Energy bounds for the spin-½ XX–Ising chain with nickel-mean bonds

An infinite chain has spins Sₙ of length ½ (ħ = 1). A bond of type A adds SˣₙSˣₙ₊₁ + SʸₙSʸₙ₊₁ to H, and one of type B adds 0.25 SᶻₙSᶻₙ₊₁. The letters are those of the infinite word that A → ABBB, B → A generates. Bound the ground-state energy per site, e.

Bounds are rounded outwards (lower ones down, upper ones up). Gaps come from the printed bounds.

The word begins ABBBAAAABBBABBBABBBABBBA. The letter counts transform by [[1, 1], [3, 0]], with leading eigenvalue (1 + √13)/2, so A and B have frequencies (−1 + √13)/6 and (7 − √13)/6. Counting longer words in the substituted ones gives theirs likewise. Share each term equally among the windows of three spins that hold it. H is the sum of the windows' operators, so e is at least the mean of their lowest levels.

bonds | frequency | operator | lowest level
AA | (−5 + 2√13)/9 | 0.5 (Sˣ₁Sˣ₂ + Sʸ₁Sʸ₂) + 0.5 (Sˣ₂Sˣ₃ + Sʸ₂Sʸ₃) | −√2/4 ≈ −0.3536
AB | (7 − √13)/18 | 0.5 (Sˣ₁Sˣ₂ + Sʸ₁Sʸ₂) + 0.125 Sᶻ₂Sᶻ₃ | −√65/32 ≈ −0.2519
BA | (7 − √13)/18 | 0.125 Sᶻ₁Sᶻ₂ + 0.5 (Sˣ₂Sˣ₃ + Sʸ₂Sʸ₃) | −√65/32 ≈ −0.2519
BB | (7 − √13)/9 | 0.125 Sᶻ₁Sᶻ₂ + 0.125 Sᶻ₂Sᶻ₃ | −0.0625

So e ≥ −0.2055.

On four spins equal shares give −0.2029. Shares may depend on the word, if they still add up along the chain. These optimized and rounded ones do better:

bonds | frequency | operator | lowest level
AAA | (−10 + 4√13)/27 | 0.25 (Sˣ₁Sˣ₂ + Sʸ₁Sʸ₂) + 0.5 (Sˣ₂Sˣ₃ + Sʸ₂Sʸ₃) + 0.25 (Sˣ₃Sˣ₄ + Sʸ₃Sʸ₄) | −√2/4 ≈ −0.3536
AAB | (−5 + 2√13)/27 | 0.25 (Sˣ₁Sˣ₂ + Sʸ₁Sʸ₂) + 0.75 (Sˣ₂Sˣ₃ + Sʸ₂Sʸ₃) + 0.25 Sᶻ₃Sᶻ₄ | −0.4072
ABB | (7 − √13)/18 | 0 | 0
BAA | (−5 + 2√13)/27 | 0.25 Sᶻ₁Sᶻ₂ + 0.75 (Sˣ₂Sˣ₃ + Sʸ₂Sʸ₃) + 0.25 (Sˣ₃Sˣ₄ + Sʸ₃Sʸ₄) | −0.4072
BAB | (31 − 7√13)/54 | 0.25 Sᶻ₁Sᶻ₂ + Sˣ₂Sˣ₃ + Sʸ₂Sʸ₃ + 0.25 Sᶻ₃Sᶻ₄ | −√17/8 ≈ −0.5154
BBA | (7 − √13)/18 | 0 | 0
BBB | (7 − √13)/18 | 0.25 Sᶻ₂Sᶻ₃ | −0.0625

So e ≥ −0.1914.

On five spins equal shares give −0.1970. These optimized and rounded ones do better:

bonds | frequency | operator | lowest level
AAAA | (−5 + 2√13)/27 | 0.25 (Sˣ₁Sˣ₂ + Sʸ₁Sʸ₂) + 0.25 (Sˣ₂Sˣ₃ + Sʸ₂Sʸ₃) + 0.25 (Sˣ₃Sˣ₄ + Sʸ₃Sʸ₄) + 0.25 (Sˣ₄Sˣ₅ + Sʸ₄Sʸ₅) | −(1 + √3)/8 ≈ −0.3415
AAAB | (−5 + 2√13)/27 | 0.25 (Sˣ₁Sˣ₂ + Sʸ₁Sʸ₂) + 0.5 (Sˣ₂Sˣ₃ + Sʸ₂Sʸ₃) + 0.75 (Sˣ₃Sˣ₄ + Sʸ₃Sʸ₄) + 0.25 Sᶻ₄Sᶻ₅ | −0.5661
AABB | (−5 + 2√13)/27 | 0 | 0
ABBB | (7 − √13)/18 | 0 | 0
BAAA | (−5 + 2√13)/27 | 0.25 Sᶻ₁Sᶻ₂ + 0.75 (Sˣ₂Sˣ₃ + Sʸ₂Sʸ₃) + 0.5 (Sˣ₃Sˣ₄ + Sʸ₃Sʸ₄) + 0.25 (Sˣ₄Sˣ₅ + Sʸ₄Sʸ₅) | −0.5661
BABB | (31 − 7√13)/54 | 0.5 (Sˣ₂Sˣ₃ + Sʸ₂Sʸ₃) + 0.25 Sᶻ₃Sᶻ₄ | −√17/16 ≈ −0.2577
BBAA | (−5 + 2√13)/27 | 0 | 0
BBAB | (31 − 7√13)/54 | 0.25 Sᶻ₂Sᶻ₃ + 0.5 (Sˣ₃Sˣ₄ + Sʸ₃Sʸ₄) | −√17/16 ≈ −0.2577
BBBA | (7 − √13)/18 | 0.25 Sᶻ₂Sᶻ₃ | −0.0625

So e ≥ −0.1875.

From above, cut the chain into blocks in symmetrized ground states, so that cut bonds average to zero. For example, open blocks have ground energies −0.500 for A, −0.063 for B, −1.118 for AAA, −0.742 for AAB, −0.566 for ABB, −0.515 for BAB and −0.188 for BBB. Optimized cuts give e ≤ −0.148 for blocks of up to 2 spins, −0.164 for 4, −0.1780 for 6, −0.1800 for 8, −0.1806 for 10, −0.1810 for 12 and −0.1812 for 14. With up to six, the main blocks are BBABB (43% of the spins), AAAA (41%) and B (9%). After 8 substitutions A and B become blocks of 1159 and 508 spins that tile the chain with the frequencies of A and B. On them, matrix-product states of bond dimension 16 have energies of at most −212.36 and −91.97, so the mean energy over the mean length gives e ≤ −0.18243.

In the optimized lower bounds below, each window may pass to the next any operator on their common spins, which can beat the shares printed above. A gap is the distance to −0.18243, as a fraction of |e| ≈ 0.18243.

spins | words | equal shares | gap | optimized | gap | time
3 | 4 | −0.2055 | 13% | −0.2055 | 13% | 0.1 s
4 | 7 | −0.2029 | 11% | −0.1904 | 4.4% | 0.4 s
5 | 9 | −0.1970 | 8.0% | −0.1868 | 2.4% | 0.6 s
6 | 10 | −0.195 | 6.9% | −0.18255 | 0.066% | 2 s

Hence −0.18255 ≤ e ≤ −0.18243. The lower bound comes from the optimized windows of six spins in this table, by a separate certificate that is not printed.